Borromean windows of AAABB and its parts, in Morse wells

Particles move in the three-dimensional continuum at zero total momentum, with H = Σkᵢpᵢ² + gΣxᵢⱼ v(rᵢⱼ), p = −i∇ and v(r) = exp(−2r) − exp(−r). Here k = ħ²/2m is 1 for A and 1 for B, and x is 0 for AA, 1 for AB and 0 for BB. Like particles are bosons. For AAB, ABB, AAAB, AABB and AAABB, numbered as written, bound the critical g above which H has negative spectrum. Which can be bound while none of their parts is?

Bounds are rounded outwards (lower ones down, upper ones up), which can only narrow a proved window. The table's ratios come from the printed bounds, and are also rounded outwards.

Counting nodes at zero energy shows that p² + gv first binds at g₀ ∈ [1.8283, 1.8284]. So a pair binds at g₀(kᵢ + kⱼ)/x, which is in [3.656, 3.657] for AB.
If the kinetic energy T is at least Σaᵢⱼpᵢⱼ², with each pᵢⱼ conjugate to rᵢⱼ, then H ≥ 0 for g ≤ g₀ min(a/x). The naive shares (kᵢ + kⱼ)/(number of bodies − 1) drop each pair's overall motion, and Hall and Post's (kᵢ + kⱼ)(mᵢ + mⱼ)/Σm do not. Better still, take a simplex with squared edges Dᵢⱼ, put (Dⱼₗ − Dᵢₗ)/2Dᵢⱼ of each spectator's pₗ into pᵢⱼ, match T whenever pᵢ = −pⱼ and the rest vanish, and tune D until a is nearly proportional to x. Shares and their equations are exact rationals, used unrounded, and decimals of a/x are rounded down. In the other direction, a trial state has negative energy above g = ⟨T⟩/⟨−Σxv⟩.

AAB. For AB, the naive a/x = 1 gives 1.828, and Hall and Post's 4/3 gives 2.437. Edges D₁₂ = 38 and D₁₃ = 26 give p₁₂ = (p₁ − p₂)/2 and p₁₃ = (p₁ − p₃)/2 − (3/13)p₂. Matching needs
a₁₂ + (361/338) a₁₃ = 2
(1/4) a₁₂ + (725/676) a₁₃ = 2
so T = (4/363) p₁₂² + (676/363) (p₁₃² + p₂₃²). Now a/x ≥ 1.862, and nothing binds up to 3.404. A Gaussian with ⟨r²⟩ ≈ (28.4, 19.4) has ⟨T⟩ ≤ 0.4322 and ⟨Σxv⟩ ≤ −0.08534, so its energy is negative from g = 5.065.

ABB. For AB, the naive a/x = 1 gives 1.828, and Hall and Post's 4/3 gives 2.437. Edges D₁₂ = 26 and D₂₃ = 38 give p₁₂ = (p₁ − p₂)/2 + (3/13)p₃ and p₂₃ = (p₂ − p₃)/2. Matching needs
(725/676) a₁₂ + (1/4) a₂₃ = 2
(361/338) a₁₂ + a₂₃ = 2
so T = (676/363) (p₁₂² + p₁₃²) + (4/363) p₂₃². Now a/x ≥ 1.862, and nothing binds up to 3.404. A Gaussian with ⟨r²⟩ ≈ (19.4, 28.4) has ⟨T⟩ ≤ 0.4322 and ⟨Σxv⟩ ≤ −0.08534, so its energy is negative from g = 5.065.

AAAB. For AB, the naive a/x = 2/3 gives 1.218, and Hall and Post's 1 gives 1.828. Edges D₁₂ = 136 and D₁₄ = 91 give p₁₂ = (p₁ − p₂)/2 and p₁₄ = (p₁ − p₄)/2 − (45/182)(p₂ + p₃). Matching needs
(3/2) a₁₂ + 1.1168 a₁₄ ≈ 2
(1/2) a₁₂ + 1.1278 a₁₄ ≈ 2
so T ≈ 0.01939 (p₁₂² + p₁₃² + p₂₃²) + 1.765 (p₁₄² + p₂₄² + p₃₄²). Now a/x ≥ 1.764, and nothing binds up to 3.225. A Gaussian with ⟨r²⟩ ≈ (29.1, 19.4) has ⟨T⟩ ≤ 0.6176 and ⟨Σxv⟩ ≤ −0.1280, so its energy is negative from g = 4.825.

AABB. For AB, the naive a/x = 2/3 gives 1.218, and Hall and Post's 1 gives 1.828. Edges D₁₂ = 41, D₁₃ = 35 and D₃₄ = 41 give p₁₂ = (p₁ − p₂)/2, p₁₃ = (p₁ − p₃)/2 − (3/35)p₂ + (3/35)p₄ and p₃₄ = (p₃ − p₄)/2. Matching needs
a₁₂ + (1681/1225) a₁₃ = 2
(1/4) a₁₂ + (3363/2450) a₁₃ + (1/4) a₃₄ = 2
(1681/1225) a₁₃ + a₃₄ = 2
so T = (1/841) p₁₂² + (1225/841) (p₁₃² + p₁₄² + p₂₃² + p₂₄²) + (1/841) p₃₄². Now a/x ≥ 1.456, and nothing binds up to 2.662. A Gaussian with ⟨r²⟩ ≈ (22.8, 19.4, 22.8) has ⟨T⟩ ≤ 0.6750 and ⟨Σxv⟩ ≤ −0.1706, so its energy is negative from g = 3.957.

AAABB. For AB, the naive a/x = 1/2 gives 0.914, and Hall and Post's 4/5 gives 1.462. Edges D₁₂ = 80, D₁₄ = 64 and D₄₅ = 65 give p₁₂ = (p₁ − p₂)/2, p₁₄ = (p₁ − p₄)/2 − (1/8)(p₂ + p₃) + (1/128)p₅ and p₄₅ = (p₄ − p₅)/2. Matching needs
(3/2) a₁₂ + (25/16) a₁₄ = 2
(1/2) a₁₂ + 1.5588 a₁₄ + (1/4) a₄₅ ≈ 2
1.5472 a₁₄ + a₄₅ ≈ 2
so T ≈ 0.0001875 (p₁₂² + p₁₃² + p₂₃²) + 1.280 (p₁₄² + p₁₅² + p₂₄² + p₂₅² + p₃₄² + p₃₅²) + 0.01981 p₄₅². Now a/x ≥ 1.279, and nothing binds up to 2.338. A Gaussian with ⟨r²⟩ ≈ (24.3, 19.4, 19.8) has ⟨T⟩ ≤ 0.8915 and ⟨Σxv⟩ ≤ −0.2560, so its energy is negative from g = 3.483.

Sums of correlated Gaussians (their number and time in brackets) give upper bounds. The last column is the critical g relative to the g at which one of the cluster's pairs first binds, so it is at most 1.
cluster | critical g ≥ | ≤, small basis | ≤, large basis | ratio
AAB | 3.404 | 3.672 (8, 0.1 s) | 3.632 (32, 1.9 s) | [0.930, 0.994]
ABB | 3.404 | 3.672 (8, 0.1 s) | 3.632 (32, 1.3 s) | [0.930, 0.994]
AAAB | 3.225 | 3.643 (6, 0.3 s) | 3.582 (28, 5.3 s) | [0.881, 0.980]
AABB | 2.662 | 3.225 (10, 0.7 s) | 3.214 (48, 18 s) | [0.727, 0.880]
AAABB | 2.338 | 2.945 (6, 1.0 s) | 2.930 (28, 27 s) | [0.639, 0.802]
AAB is bound with no bound part for 3.632 < g ≤ 3.656. ABB is bound with no bound part for 3.632 < g ≤ 3.656. AAAB has negative spectrum before any pair does, but AAB is only excluded up to 3.404, so which of them binds first is undecided. AABB is bound with no bound part for 3.214 < g ≤ 3.404. AAABB has negative spectrum before any pair does, but AABB is only excluded up to 2.662, so which of them binds first is undecided.